Density-matrix conditions for an open sawtooth chain of 4 triangles in the Hubbard model

The nine sites have one orbital each, and the 12 bonds are 1–2–3–4–5, 1–6, 2–6, 2–7, 3–7, 3–8, 4–8, 4–9 and 5–9. The Hamiltonian is H = −t Σ hᵢⱼ + U Σ nᵢ↑nᵢ↓, where hᵢⱼ = Σσ (c†ᵢσ cⱼσ + h.c.) hops along a bond. Here t = 1 and U = 2, so energies are in units of t.

We bound E₀, the lowest energy of this finite lattice model with nine electrons and any spin, by minimizing ⟨H⟩ under conditions that every two-electron density matrix obeys. The dual solutions are verified in interval arithmetic.

Bounds are rounded outwards (lower ones down, upper ones up, after a tiny safety margin that can shift even round values). Gaps, gains and their percentages come from the printed numbers.

The one-electron levels are −2.947, −2.170, −1.159, −0.311, 1 (twice), 1.286, 1.481 and 1.821, so nine free electrons leave an open shell, with one in the two orbitals at 1. The best determinant found gives E₀ ≤ −7.801 and a Lanczos vector of spin 1/2 over 15,876 determinants gives E₀ ≤ −8.252, a correlation energy of 0.451.

Averaged over spin rotations and the eight permutations of the sites that preserve H, the one- and two-electron density matrices have 442 distinct entries, which fix ⟨H⟩ and are tied by ⟨Σnᵢ⟩ = 9 and ⟨c†c(Σnᵢ − 9)⟩ = 0. Condition D asks for ⟨A†A⟩ ≥ 0 for every combination A of products cc, which gives blocks of 45 singlet and 36 triplet pairs. Alone, it lets all 36 electron pairs take the ground state of two electrons with the one-body terms divided by 8. That energy is at least −0.6647 for a singlet and −0.6397 for a triplet, so E₀ ≥ 36×(−0.6647) = −23.9292. This puts 7.69 electrons in one orbital.

Q does the same for c†c†, and G for c†c less a constant, with 81 charge and 81 spin operators. T1 and T2 ask for ⟨A†A + AA†⟩ ≥ 0 with A made of ccc or of c†cc, in which three-electron terms cancel; T2 has 729 spin-½ and 324 spin-3/2 operators. Symmetry splits the blocks further.

conditions | largest block | seconds | E₀ ≥ | gap/correlation energy
DQ | 18 | 0.2 | −9.506 | 278%
DG | 27 | 0.5 | −8.719 | 104%
DQG | 27 | 0.6 | −8.539 | 64%
DQG + T1 | 70 | 1.6 | −8.399 | 33%
DQG + T2 terms within a bond | 31 | 0.6 | −8.539 | 64%
DQG + T2 terms on any two sites | 73 | 1.1 | −8.471 | 49%
DQG + T1 + T2 | 214 | 19 | −8.315 | 14%
DQG at Sᶻ = ½, without the spin average | 53 | 5.2 | −8.449 | 44%

The optima found violate the missing conditions by these lowest eigenvalues, for A with a unit vector of coefficients over distinct products of spin orbitals.

optimum | Q (singlet, triplet) | G (charge, spin) | T1 (spin ½, 3/2) | T2 (spin ½, 3/2)
D | −3.4, −3.4 | −9.2, −27 | −3.4, −3.4 | −27, −27
DQ | imposed | −0.17, −0.26 | −0.085, −0.053 | −0.37, −0.31
DG | −0.047, −0.020 | imposed | −0.040, −0.027 | −0.052, −0.032
DQG | imposed | imposed | −0.022, −0.025 | −0.040, −0.022
DQG + T1 | imposed | imposed | imposed | −0.019, −0.010

A most violated T2 operator at the DQG optimum has 1%, 62% and 37% of its weight on one, two and three sites. Of the 0.224 that T1 and T2 gain together, T1 alone brings 63% and T2 within bonds 0%. Taking one block out of DQG lowers its unrounded bound by 0.192 for G's spin block, 0.129 for D's singlets, 0.079 for Q's singlets, 0.021 for G's charge block and 0.016 for Q's triplets, and by under 0.001 for D's triplets. Some of the uncertified optimal moments compare with the symmetry-averaged trial state's as follows.

moment | DQ | DQG | all five | trial state
⟨n₁⟩ | 1.035 | 1.040 | 1.048 | 1.055
⟨n₂⟩ | 0.913 | 0.897 | 0.888 | 0.879
⟨n₃⟩ | 0.939 | 0.915 | 0.906 | 0.899
⟨n₇⟩ | 1.048 | 1.065 | 1.064 | 1.062
⟨n₁↑n₁↓⟩ | 0.096 | 0.165 | 0.190 | 0.199
⟨n₂↑n₂↓⟩ | 0.081 | 0.129 | 0.149 | 0.153
⟨n₃↑n₃↓⟩ | 0.081 | 0.136 | 0.156 | 0.162
⟨n₇↑n₇↓⟩ | 0.126 | 0.192 | 0.207 | 0.215
⟨h₁₂⟩ | 0.855 | 0.882 | 0.889 | 0.894
⟨h₁₆⟩ | 1.053 | 1.046 | 1.058 | 1.049
⟨h₂₃⟩ | 0.700 | 0.742 | 0.747 | 0.746
⟨h₂₇⟩ | 1.133 | 1.111 | 1.133 | 1.157
⟨h₃₇⟩ | 1.036 | 1.046 | 1.067 | 1.082
⟨S₁·S₂⟩ | −0.249 | −0.128 | −0.108 | −0.102
⟨S₁·S₆⟩ | −0.416 | −0.169 | −0.145 | −0.139
⟨S₂·S₃⟩ | −0.116 | −0.075 | −0.062 | −0.056
⟨S₂·S₇⟩ | −0.355 | −0.185 | −0.179 | −0.179
natural occupation 4 | 1.905 | 1.892 | 1.902 | 1.913
natural occupation 5 | 0.508 | 0.518 | 0.519 | 0.530
natural occupation 6 | 0.508 | 0.518 | 0.519 | 0.530

As U varies, the first three rungs give these lower bounds.

U | best determinant | trial spin | E₀ ≤ | DQ | DG | DQG | last gap/correlation energy
−4 | −21.975 | 1/2 | −23.224 | −144.001 | −24.929 | −24.605 | 111%
1 | −9.968 | 1/2 | −10.082 | −10.550 | −10.238 | −10.160 | 68%
2 | −7.801 | 1/2 | −8.252 | −9.506 | −8.719 | −8.539 | 64%
4 | −4.188 | 1/2 | −5.437 | −8.141 | −6.511 | −6.256 | 66%
8 | −2.019 | 1/2 | −2.905 | −6.551 | −4.078 | −3.858 | 108%
16 | −1.003 | 1/2 | −1.486 | −4.873 | −2.180 | −2.103 | 128%